A particle in an octomino

· · A · ·
· · B · ·
C D E F G
· H · · ·

A to H are unit squares. Bound the lowest eigenvalue λ of the continuum −∇² in the lettered region, with ψ = 0 on its walls. Is the five-point finite-difference eigenvalue a bound here?

Bounds are rounded outwards (lower ones down, upper ones up). Gaps and percentages come from the printed bounds.

Enlarging the region lowers λ, so the enclosing 5×4 box gives λ ≥ π²(1/25 + 1/16) ≥ 1.011. Rounding it into a disc of the same area 8 also lowers it (Faber–Krahn), so λ ≥ 2.4048²π/8 ≥ 2.271. Along a wall-to-wall chord of length ℓ, the kinetic energy is at least π²/ℓ² per unit probability. Summed over the axis-parallel chords through a point, 1/ℓ² is 1/25 + 1/9 = 34/225 in E; 1/25 + 1/4 = 29/100 in D; 1/25 + 1 = 26/25 in C, F and G; 1/9 + 1 = 10/9 in A and B; 1/4 + 1 = 5/4 in H. So λ ≥ 34π²/225 ≥ 1.491.

The inscribed 5×1 rectangle CDEFG gives λ ≤ 26π²/25 ≤ 10.27. A better trial state mixes the normalized ground states of three rectangles, each extended by zero: u₁ on CDEFG (5×1, level 10.27), u₂ on ABE (1×3, level 10.97) and u₃ on DH (1×2, level 12.34). Where they overlap, (∫uᵢuⱼ, ∫∇uᵢ·∇uⱼ) is (0.202, 0.302) for u₁u₂; (0.273, 0.785) for u₁u₃. These are rounded to the safe side, and ψ = 5u₁ + 3u₂ + 2u₃ has ∫ψ² ≥ 49.52 and ∫|∇ψ|² ≤ 429.6, so λ ≤ 8.676.

Hersch's method gives each shared edge its own number p, and adds p∫ψ² over that edge to the energy on one side and −p∫ψ² on the other, which changes nothing in total. Each square then separates into intervals with these Robin coefficients at their ends (∞ at walls), and λ is at least the lowest square's level. The table gives each interval's two coefficients and its ground state, with rounded constants and coordinates measured within the square, and adds up the exact levels, each rounded down.

square | x ends: ground state | y ends: ground state | level ≥
A | (∞, ∞): sin(πx) | (−1.9, ∞): sinh(1.80(1−y)) | 9.86 − 3.24 = 6.62
B | (∞, ∞): sin(πx) | (−1.9, 1.9): exp(−1.9y) | 9.86 − 3.61 = 6.25
C | (∞, −1.9): sinh(1.80x) | (∞, ∞): sin(πy) | −3.24 + 9.86 = 6.62
D | (1.9, 0): cos(1.06(1−x)) | (1.9, ∞): sin(2.27(1−y)) | 1.12 + 5.14 = 6.26
E | (0, 1.9): cos(1.06x) | (∞, 1.9): sin(2.27y) | 1.12 + 5.14 = 6.26
F | (−1.9, 1.9): exp(−1.9x) | (∞, ∞): sin(πy) | −3.61 + 9.86 = 6.25
G | (−1.9, ∞): sinh(1.80(1−x)) | (∞, ∞): sin(πy) | −3.24 + 9.86 = 6.62
H | (∞, ∞): sin(πx) | (∞, −1.9): sinh(1.80y) | 9.86 − 3.24 = 6.62

Hence λ ≥ 6.25, set by B and F. Subdividing tightens this. Each row below uses the optimal p on its grid for the lower bound, and Rayleigh–Ritz with piecewise biquadratic functions for the upper one. Graded parts grow as 1:3:5:… from both ends.

parts per side | numbers p | functions | lower | upper | gap/upper | time
1 | 7 | 15 | 6.31 | 7.52 | 16% | 7 ms
2 equal | 46 | 93 | 6.60 | 7.42 | 11% | 10 ms
4 equal | 220 | 441 | 6.94 | 7.34 | 5.4% | 30 ms
8 equal | 952 | 1905 | 7.13 | 7.31 | 2.5% | 0.1 s
8 graded | 952 | 1905 | 7.207 | 7.292 | 1.2% | 90 ms
16 graded | 3952 | 7905 | 7.264 | 7.289 | 0.34% | 0.5 s

The certificate's 6.25 closes 79% of the gap between Faber–Krahn's 2.271 and the upper bound 7.289.

On a box, the five-point Laplacian always underestimates λ. On this region it gives, in floating point:

spacing | inner points | eigenvalue | verdict
1/2 | 15 | 7.334 | too high
1/3 | 46 | 7.540 | too high
1/4 | 93 | 7.531 | too high
1/6 | 235 | 7.470 | too high
1/8 | 441 | 7.426 | too high
1/12 | 1045 | 7.377 | too high
1/16 | 1905 | 7.352 | too high
1/24 | 4393 | 7.327 | too high

So it is not a lower bound here.